The form factor and kinetic energy of a quark pair in the Cornell potential, for l = 2

One particle moves in the 3D continuum with H = −½∇² + V, where V = −2/r + r. Its lowest state with angular momentum l = 2 is ψ, with energy E₀. Enclose the form factor F = ⟨sin(qr)/(qr)⟩ at q = 1 and the kinetic energy ⟨T⟩, using trial functions that are r² exp(−κr) times a polynomial of n terms. Bounds are rounded outwards. Widths are taken from the printed bounds; other table entries, intermediate steps and diagnostics use unrounded values.

The bound τ is rounded up, except where it multiplies another number. The table's energies E and the margin after “within” are rounded up too.

As r is convex in 1/r, it lies above its tangent at r = 7/3, 14/3 − 49/(9r). So V ≥ 14/3 − 67/(9r), and the second l = 2 level is at least β = 14/3 − (67/9)²/32 = 7607/2592 ≈ 2.934.

Take the radial trial function φ = g = r² exp(−5r/3). Averages over the density g²r² are [rᵏ] = (k + 6)!/(720×(10/3)ᵏ). Hφ = hg, with h = 3/r − 25/18 + r. So E = [h] = 5/3 − 25/18 + 21/10 = 107/45 ≈ 2.3778, and [h²] = 10/3 − 125/27 + 2569/324 − 35/6 + 126/25 = 47299/8100 ≈ 5.83938, which before rounding leaves the variance σ² ≈ 0.18556. By Temple and Eckart, φ's angle to ψ has tan θ ≤ τ = σ/(β − E) = 0.43076/0.55702 ≈ 0.774.

Expanding ⟨ψ|A|φ⟩ about either state shows that their means differ by at most τ(Δ + Δ_ψ), where Δ and Δ_ψ are the standard deviations of A in φ and ψ. For A = sin(r)/(r), φ has ⟨A⟩ ≈ 0.4222 and ⟨A²⟩ ≈ 0.26288, so Δ = 0.2909. The gap limits ψ's spread: Aψ's excited part has the energy ½⟨A′²⟩, so Δ_ψ² ≤ ⟨A′²⟩/(2(β − E)) ≤ 0.4738², as |A′| ≤ 1/2. So ⟨A⟩ ≤ 0.4222 + 0.7733×(0.2909 + 0.4738) ≈ 1.014, and likewise ⟨A⟩ ≥ −0.170. Trivially, also ⟨A⟩ ≤ 1.

Take A = T. For l = 2, the kinetic energy T obeys T/2 − 2/r ≥ −4/9, so T ≤ 2(H + 4/9). The error δ = φ − ψ cos θ has ‖δ‖² ≤ τ²/(1 + τ²) = 0.3743 and, by Temple, ⟨δ|H − E₀|δ⟩ = E − E₀ ≤ σ²/(β − E) = 0.3332. So ⟨δ|T|δ⟩ ≤ 2(0.333 + 0.374×2.822) ≈ 2.78. In φ, ⟨A⟩ = 25/18 ≈ 1.389, and since √⟨A⟩ is a norm, cos θ √⟨A⟩ in ψ is within 1.67 of 1.179. That gives [0.0, 13.0].

Each row takes the round κ with the least τ, in a range set by a numerical estimate of ⟨r⟩, with round coefficients up to n = 2 and Ritz vectors beyond, all evaluated in exact rationals. The times leave out the search:
n | κ | ms | E | σ | τ | F in φ | in ψ | ⟨T⟩ in φ | in ψ
1 | 5/3 | 0.3 | 2.37778 | 0.431 | 0.774 | 0.4222 | [−0.17, 1.00] | 1.389 | [0.0, 13.0]
2 | 9/4 | 0.7 | 2.32066 | 0.178 | 0.291 | 0.4741 | [0.268, 0.680] | 1.525 | [0.25, 4.19]
3 | 8/3 | 2 | 2.31213 | 0.0856 | 0.138 | 0.4782 | [0.382, 0.574] | 1.523 | [0.77, 2.58]
4 | 7/3 | 3 | 2.30978 | 0.0424 | 0.0679 | 0.4833 | [0.436, 0.530] | 1.539 | [1.13, 2.02]
6 | 3 | 2 | 2.30952 | 0.00558 | 0.00893 | 0.4839 | [0.477, 0.490] | 1.541 | [1.48, 1.60]
8 | 3 | 5 | 2.30951 | 0.000834 | 0.00134 | 0.4839 | [0.4829, 0.4848] | 1.541 | [1.532, 1.550]
12 | 7/2 | 6 | 2.30951 | 1.39×10⁻⁵ | 2.23×10⁻⁵ | 0.483875 | [0.483859, 0.483891] | 1.54080 | [1.54065, 1.54095]

The last intervals are 0.0066% and 0.019% of their middles wide. Finite differences (uncertified) give F = 0.4839 and ⟨T⟩ = 1.541, and the rest of the spectrum from 3.58, so β keeps 49% of the gap. The worked φ's true tan θ is 0.19, against 0.78. For F, the true Δ_ψ is 0.237, against the last row's bound of 0.448.